The third electron miniband of a nonpolar ZnO/MgZnO superlattice with six layers in 9.8 nm

At zero in-plane momentum, an electron's envelope u(z) has H = −(d/dz) p (d/dz) + V, with p = (38.1/m) meV nm² for a relative mass m. These model layers repeat without end:

layer | material | d (nm) | V (meV) | m
1 | Mg0.3Zn0.7O | 0.5 | 420 | 0.3
2 | ZnO | 2 | 0 | 0.24
3 | Mg0.3Zn0.7O | 0.5 | 420 | 0.3
4 | ZnO | 2.5 | 0 | 0.24
5 | Mg0.3Zn0.7O | 0.8 | 420 | 0.3
6 | ZnO | 3.5 | 0 | 0.24

Enclose miniband 3 for all Bloch vectors, in meV.

All bounds are rounded outwards (lower ones down, upper ones up). Widths, gaps and percentages come from the printed bounds.

A free (Neumann) cut lets u jump, so it can only lower the levels. A hard (Dirichlet) one forces u = 0, and can only raise them. Neither leaves any dependence on the Bloch vector. Cutting all six interfaces leaves boxes with levels V + p(jπ/d)², from j = 0 if free and j = 1 if hard. Here p ≈ 127.0, 158.75, 127.0, 158.75, 127.0, 158.75 and pπ²/d² ≈ 5014, 391.7, 5014, 250.7, 1958, 127.9. Rounded outwards, the free levels start 0, 0, 0, 127 and the hard ones 128, 251, 392, 512.

Cutting through the middles of layers 1, 3 and 5 leaves three wells.

between layers | lowest free levels ≥ | lowest hard levels ≤
1 and 3 | 70.1, 401.0 | 235.2, 948.5
3 and 5 | 63.9, 305.0 | 151.6, 610.3
5 and 1 | 43.2, 194.9 | 88.1, 353.6

Sorted, these put miniband 3 in [70.1, 235.2] and miniband 4 above 194.9, which doesn't separate them.

Each level is certified by a count. A layer's solution with end values u and w gives ⟨H − E⟩ = a(u² + w²) − 2buw, where q = √(|E − V|/p), a = pq cot qd and b = pq/sin qd (hyperbolic if E < V). Adding these forms gives an exact Schur complement, a cyclic matrix in which neighbouring interfaces couple by −b (the last by +b if u is antiperiodic). So the levels below E number Σ ⌊qd/π⌋, over layers with E > V, plus that matrix's negative pivots (Wittrick–Williams).

By Floquet theory the bottom of miniband 3 is the third periodic level. At E = 137.9, with p and q unrounded in the later columns:

layer | E − V | q | qd | a | b
1 | −282.1 | 1.4904 | 0.745 | 299.363 | 231.930
2 | 137.9 | 0.9320 | 1.864 | −44.676 | 154.556
3 | −282.1 | 1.4904 | 0.745 | 299.363 | 231.930
4 | 137.9 | 0.9320 | 2.330 | −140.417 | 203.982
5 | −282.1 | 1.4904 | 1.192 | 227.692 | 126.559
6 | 137.9 | 0.9320 | 3.262 | 1222.149 | −1231.073

From the interface before layer 1, the diagonal is 1521.512, 254.687, 254.687, 158.946, 87.275, 1449.841 and the corner entry 1231.073. These rounded entries have pivots 1522, 219, 146, −210, 285, 0.35, of the same signs as the exact ones, so the count is 1 + 1 = 2 and the bottom is above 137.9.

The top of miniband 3 is the third antiperiodic level. At E = 159.5:

layer | E − V | q | qd | a | b
1 | −260.5 | 1.4322 | 0.716 | 296.00 | 233.52
2 | 159.5 | 1.0024 | 2.005 | −73.73 | 175.38
3 | −260.5 | 1.4322 | 0.716 | 296.00 | 233.52
4 | 159.5 | 1.0024 | 2.506 | −215.65 | 268.01
5 | −260.5 | 1.4322 | 1.146 | 222.81 | 128.69
6 | 159.5 | 1.0024 | 3.508 | 414.35 | −443.86

From the interface before layer 1, the diagonal is 710.35, 222.27, 222.27, 80.35, 7.16, 637.16 and the corner entry −443.86. These rounded entries have pivots 710, 146, 10.9, −4933, 21.7, −9.3, of the same signs as the exact ones, so the count is 1 + 2 = 3 and the top is below 159.5.

Bisecting on the same count gives the levels for each choice of cut:

cut at | bottom ≥ | top ≤ | excess over the last row's width | time
every interface | 0 | 392 | 1720% | –
every barrier | 70.1 | 235.2 | 666% | 0.4 s
middle of layer 1 only | 124.9 | 185.3 | 180% | 91 ms on average
middle of layer 2 only | 130 | 243 | 425% | –
middle of layer 3 only | 104.6 | 166.5 | 187% | –
middle of layer 4 only | 104 | 250 | 578% | –
middle of layer 5 only | 137.5 | 161.4 | 11% | –
middle of layer 6 only | 94 | 247 | 610% | –
no cut | 137.92 | 159.46 | – | 56 ms

The free cut in layer 3 loses about 33 at the bottom. Adding γu² just after it and subtracting γu² just before it changes nothing in the uncut crystal, but makes the bound 132.53 at γ = −210, 137.92 at γ = −420 and 133.61 at γ = −850 meV nm. These γ are chosen from the uncut crystal's edge state, as about half, once and twice its p(du/dz)/u ≈ −424 there.

With no cut, the bottom is also at most 137.93 and the top at least 159.45, so the width lies in [21.52, 21.54]. Miniband 2 ends in [94.77, 94.78], so the gap below lies in [43.14, 43.16]. Miniband 4 starts in [250.14, 250.15], so the gap above lies in [90.68, 90.70].